Bosons with three-body repulsion on the nbo net at filling 1

Each site of the infinite nbo net (the face and edge centres of a cubic lattice, with square-planar bonds) holds any number of bosons, n = b†b. A site has 4 neighbours.
H = −Σ_⟨ij⟩ K_ij + Σ u_i, with K_ij = b_i†b_j + h.c. and u = ¾n(n − 1) + (8/3)n(n − 1)(n − 2).
Bound e, the lowest energy per site at mean density ⟨n⟩ = 1.

Bounds and percentage ranges are rounded outwards (lower ends down, upper ends up), and the tail's coefficients down. Gaps and other percentages come from the printed numbers.

Anderson's bound writes H as a sum of overlapping cluster Hamiltonians h, each at least its lowest level. A chemical potential handles the density: replacing u by v = u + n shifts e by 1. Each h conserves N = Σ n, so small N can be diagonalized (levels at or near the minimum are rounded down, to certified floors). For the tail of large N, h is bounded by a sum of one-site floors, since ±K_ij ≤ n_i + n_j.
A bond has h = −K₁₂ + ¼(v₁ + v₂). On |1, 1⟩, |2, 0⟩ (symmetrized) it is [1/2, −2; −2, 7/8]. For N = 0…4 the lowest levels are 0, −0.75, −1.3213, −1.293, −0.208. For whole n the floor is (2/3)n³ − 1.8125n² + (19/48)n ≥ 3n − 7.125 on each end, so h ≥ 3N − 14.25, which is at least 0.75 from N = 5 on. So e ≥ −1 + 2 × (−1.3213) ≥ −3.643.

For the star of bonds around a site, let h be 0.57u + 0.68n at the centre, plus the mean of 0.43u + 0.69n − 2K over its 4 neighbours. For N = 0…8 the lowest levels are 0, −0.605, −1.1, −1.453, −1.68, −1.7868, −1.765, −1.589, −1.212, and none is below −0.548 from there to N = 11. For whole n the floor is 1.52n³ − 4.1325n² + 1.2925n ≥ 2n − 5.785 on the centre and (43/150)n³ − 0.77938n² + 0.1652n ≥ 2n − 4.77882 on each of 4 tips, so h ≥ 2N − 24.901, which is at least −0.901 from N = 12 on. The stars add up to H with u replaced by u + 1.37n, so e ≥ −1.37 − 1.7868 ≥ −3.157.

Trial states bound e from above. The best Gutzwiller product of one-site states that was found has probabilities P(0), P(1), … ≈ 0.260, 0.492, 0.236, 0.012, <0.001, … with |⟨b⟩| = 0.93. From its unrounded amplitudes, on-site energy 0.607 and hopping −3.487 give e ≤ −2.880. Products of clusters of 2 sites, holding 1/4 of the bonds, give −2.898. Those of 4 sites, holding 3/8 of the bonds, give −2.907.

In the table, a cluster's bonds first have equal weights within a class, each with its share of its ends. Then each u, n and bond gets its own weight. The chemical potential is optimized for every entry. Sectors up to the listed N are certified one by one, on symmetric states, which hold the lowest level by Perron–Frobenius. A double star is a bond and every bond that touches it. Gaps from the reweighted bounds to −2.907 are relative to T = 3.50, the size of the hopping energy in the cluster product.
clusters | sites | N ≤ | states in the largest sector | e ≥ (equal) | e ≥ (reweighted) | gap | seconds
bonds | 2 | 24 | 13 | −3.643 | −3.643 | 21% | 0.09
stars | 5 | 13 | 194 | −3.160 | −3.157 | 7.1% | 0.3
hexagons | 6 | 15 | 1353 | −3.176 | −3.176 | 7.7% | 0.4
double stars | 8 | 19 | 20449 | −3.100 | −3.080 | 4.9% | 9

Once averaged over the lattice's symmetries, a state has the same ⟨n⟩, ⟨u⟩ and ⟨K⟩ throughout each class, and reweighting exploits that. The optimum of the equally weighted double stars has these uncertified averages:
part | averages | its best share of the class's u or K
α: 2 sites of degree 4 | ⟨n⟩ = 1.00, ⟨u⟩ = 0.555 | 0.69
β: 6 sites of degree 1 | ⟨n⟩ = 1.00, ⟨u⟩ = 0.497 | 0.31
1 bond α–α | ⟨K⟩ = 1.70 | 0.29
6 bonds α–β | ⟨K⟩ = 1.83 | 0.71
After reweighting, ⟨u⟩ = 0.538 on sites and ⟨K⟩ = 1.81 on bonds. Leaving the weights of n, of u or of the bonds unoptimized gives −3.080, −3.086 or −3.098. With all weights free, also making equivalent sites agree on every P(n) up to n = 4 gives −3.079. At the reweighted optimum (−3.080) the 8-site cluster has N = 8, and P(n) ≈ 0.251, 0.507, 0.233, 0.009, <0.001, … on a site of degree 4, against 0.258, 0.495, 0.235, 0.012, <0.001, … in the cluster product. Thus −3.079 ≤ e ≤ −2.907, and the Gutzwiller bound is too high by 0.77% to 5.7% of T.

With the hopping scaled by s, using reweighted stars:
s | e ≥ | Gutzwiller e ≤ | its largest |⟨b⟩|
1/4 | −0.518 | −0.420 | 0.85
1/2 | −1.361 | −1.194 | 0.90
3/4 | −2.247 | −2.021 | 0.92
5/4 | −4.083 | −3.762 | 0.94
3/2 | −5.021 | −4.661 | 0.95
2 | −6.921 | −6.496 | 0.96
As e is concave in s, the true hopping energy at s = 1 is at least (−6.921 + 2.907)/1 = −4.014 and at most (−2.907 + 0.518)/0.75 < −3.185.